A moment hierarchy for Mn₁₄ as a gyroelongated hexagonal bipyramid

Sites 1…12 are Mn³⁺ (s = 2); sites 13, 14 are Mn⁴⁺ (s = 3/2). H = Σ J Sᵢ·Sⱼ over 36 bonds (model values, cm⁻¹):
J = −10 on 1–13, 2–13, 3–13, 4–13, 5–13, 6–13, 7–14, 8–14, 9–14, 10–14, 11–14, 12–14
J = 6 on the path 1–2–…–12, 1–6, 1–7, 1–8, 2–8, 2–9, 3–9, 3–10, 4–10, 4–11, 5–11, 5–12, 6–12, 7–12
It has 3.9×10⁹ states and 24 site symmetries. Enclose its ground-state energy E₀.

Bounds are rounded outwards (lower ones down, upper ones up). Gaps and percentages come from the printed bounds.

Luttinger–Tisza. As a matrix, J + diag(μ) ⪰ 0 for μ = 12 on {1…12} and 50 on {13,14}. Then H + ½Σ μSᵢ² is a sum of squares, and E₀ ≥ −½Σ μ s(s+1) = −½(12×12×6 + 2×50×3.75) ≥ −619.50. With s² instead, unentangled states have ⟨H⟩ ≥ −400.50.

Or split H into solvable pieces and their symmetry images, and add up the minima. S(A) sums the spins on the sites A:
  1.5 S₁·S(2,6) ≥ −1.5×2×(4 + 1) = −15 [12 images]
  1.5 S(1,2,8)² ≥ 0 [12 images]
  −10 S₁·S₁₃ ≥ −10×2×(3/2) = −30 [12 images]
Pairs in several pieces get their full J: 3 + 2×1.5 = 6 on 1–2; 2×3 = 6 on 1–7 (and pairs equivalent by symmetry). Subtract the squares' s(s+1) terms, 54×6 = 324. So E₀ ≥ −12×15 − 12×30 − 324 = −864. Luttinger–Tisza's optimum would make −10 S₁·S₁₃ ≈ −31.3, below its minimum.

From above, couple spins of sizes a and b to c (a ⊗ b → c), step by step. In a coupled state Sᵢ acts as gᵢS(A) (projection theorem), with g = 1 at first. Joining A to B adds the energy K times the product S(A)·S(B), where K = Σ J gᵢgⱼ over the bonds between them:
  Align S(1,13) to 7/2: g = 3/7 for s = 3/2 and 4/7 for s = 2, inner bonds −10×3 = −30.
  Align S(2,3) to 4: g = 1/2, inner bonds 6×4 = 24.
  Align S(4,5) to 4: g = 1/2, inner bonds 6×4 = 24.
  Align S(7,12) to 4: g = 1/2, inner bonds 6×4 = 24.
  Align S(8,10,14) to 11/2: g = 3/11 for s = 3/2 and 4/11 for s = 2, inner bonds −2×10×3 = −60.
  S₆ with S(7,12), 2 ⊗ 4 → 2: product (6 − 6 − 20)/2 = −10, K = 2×6×(1/2) = 6, energy −60; g scales by (6 − 10)/6 = −2/3 and 5/3.
  S(6,7,12) with S(8,10,14), 2 ⊗ 11/2 → 15/2: product (63.75 − 6 − 35.75)/2 = 11, K = 6×(4/11)×(5/6) − 2×10×(3/11)×(5/6) = −30/11, energy −30; g scales by (6 + 11)/63.75 = 4/15 and 11/15.
  S(4,5) with S₁₁, 4 ⊗ 2 → 2: product (6 − 20 − 6)/2 = −10, K = 2×6×(1/2) = 6, energy −60; g scales by (20 − 10)/6 = 5/3 and −2/3.
  S(2,3) with S₉, 4 ⊗ 2 → 2: product (6 − 20 − 6)/2 = −10, K = 2×6×(1/2) = 6, energy −60; g scales by (20 − 10)/6 = 5/3 and −2/3.
  S(1,13) with S(4,5,11), 7/2 ⊗ 2 → 11/2: product (35.75 − 15.75 − 6)/2 = 7, K = −2×10×(3/7)×(5/6) = −50/7, energy −50; g scales by (15.75 + 7)/35.75 = 7/11 and 4/11.
  S(1,4,5,11,13) with S(2,3,9), 11/2 ⊗ 2 → 15/2: product (63.75 − 35.75 − 6)/2 = 11, K = 6×(4/11)×(5/6) + 6×(10/33)×(5/6) − 2×10×(3/11)×(5/6) = −40/33, energy −40/3; g scales by (35.75 + 11)/63.75 = 11/15 and 4/15.
  S(1…5,9,11,13) with S(6,7,8,10,12,14), 15/2 ⊗ 15/2 → 0: product (0 − 63.75 − 63.75)/2 = −63.75, K = 4×6×(−8/45)×(4/15) + 4×6×(2/9)×(4/15) + 6×(4/15)×(4/15) + 2×6×(−8/45)×(2/9) + 6×(2/9)×(2/9) − 3×10×(−8/45)×(1/5) = 1.6, energy −102.
So E₀ ≤ −2×30 + 3×24 − 4×60 − 50 − 40/3 − 102 = −1180/3, with S = 0.

Matrix-product states of spin 0 keeping 10, 30, 100 and 300 multiplets (25 s) certify E₀ ≤ −433.16, −447.27, −450.62 and −451.21. From below, minimize ⟨H⟩ over moments that obey ⟨O†O⟩ ≥ 0 for O in a growing span of operators, and two commutator conditions that any ground state meets. Quadratics are Sᵢ·Sⱼ, Sᵢ×Sⱼ and the symmetric traceless tensors SᵢᵃSⱼᵇ (also with i = j). Gaps are relative to the best trial energy, −451.21:
  the identity and the 14 spins, which is Luttinger–Tisza with the best μ (9 moments, <0.1 s): E₀ ≥ −619.50, gap 37%
  + quadratics on the 36 bonds (121 moments, <0.1 s): E₀ ≥ −484.39, gap 7.4%
  + quadratics on 78 pairs within distance 2 (230 moments, 0.2 s): E₀ ≥ −473.96, gap 5.0%
  + quadratics on all 91 pairs (231 moments, 0.2 s): E₀ ≥ −473.88, gap 5.0%
  + ⟨[H, Sᵢ·Sⱼ×Sₖ]⟩ = 0 (231 moments, 0.1 s): E₀ ≥ −473.50, gap 4.9%
  + ⟨[O†, [H, O]]⟩ ≥ 0 (231 moments, 0.9 s): E₀ ≥ −470.88, gap 4.4%
  + Sᵢ(Sⱼ·Sₖ) and Sᵢ·Sⱼ×Sₖ on connected sites (2557 moments, 10 s): E₀ ≥ −461.01, gap 2.2%
So −32.930 ≤ E₀/14 ≤ −32.229. Entanglement gains at least −400.5 + 451.21 = 50.71 cm⁻¹, and the enclosure's width, 9.8, is 19% of that.

The quadratics gain 145.62 in reaching −473.88. That bound falls to −496.05 (15% of the gain lost) without Sᵢ·Sⱼ, falls to −587.32 (78% of the gain lost) without Sᵢ×Sⱼ and falls to −473.96 (under 1% of the gain lost) without the tensors.

Uncertified mean ⟨Sᵢ·Sⱼ⟩ in the last relaxation (trial state in brackets), for 90 of the 91 pairs:
  distance 1: −0.81 (−1.40) on 12 pairs like 1–2, −2.74 (−2.00) on 12 pairs like 1–7, 1.71 (1.72) on 12 pairs like 1–13
  distance 2: 1.48 (3.28) on 12 pairs like 1–3, 1.81 (−0.58) on 6 pairs like 1–4, 0.40 (−0.97) on 12 pairs like 1–9, −1.90 (−1.91) on 12 pairs like 1–14
  distance 3: −2.14 (−1.52) on 12 pairs like 1–10
The pieces' gap of 91% arises as the trial state's unrounded correlations give 1.5 S₁·S(2,6) ≈ −4 against −15, 1.5 S(1,2,8)² ≈ 11 against 0 and −10 S₁·S₁₃ ≈ −17 against −30.

With ⟨H⟩ at most the trial energy, quadratics and commutators certify that in any ground state ⟨Sᵢ·Sⱼ⟩, averaged over the 12 pairs like 1–13, is in [0.96, 2.44], out of [−4.5, 3]. Likewise S(S+1) ≤ 31.9, so the total spin is at most 5.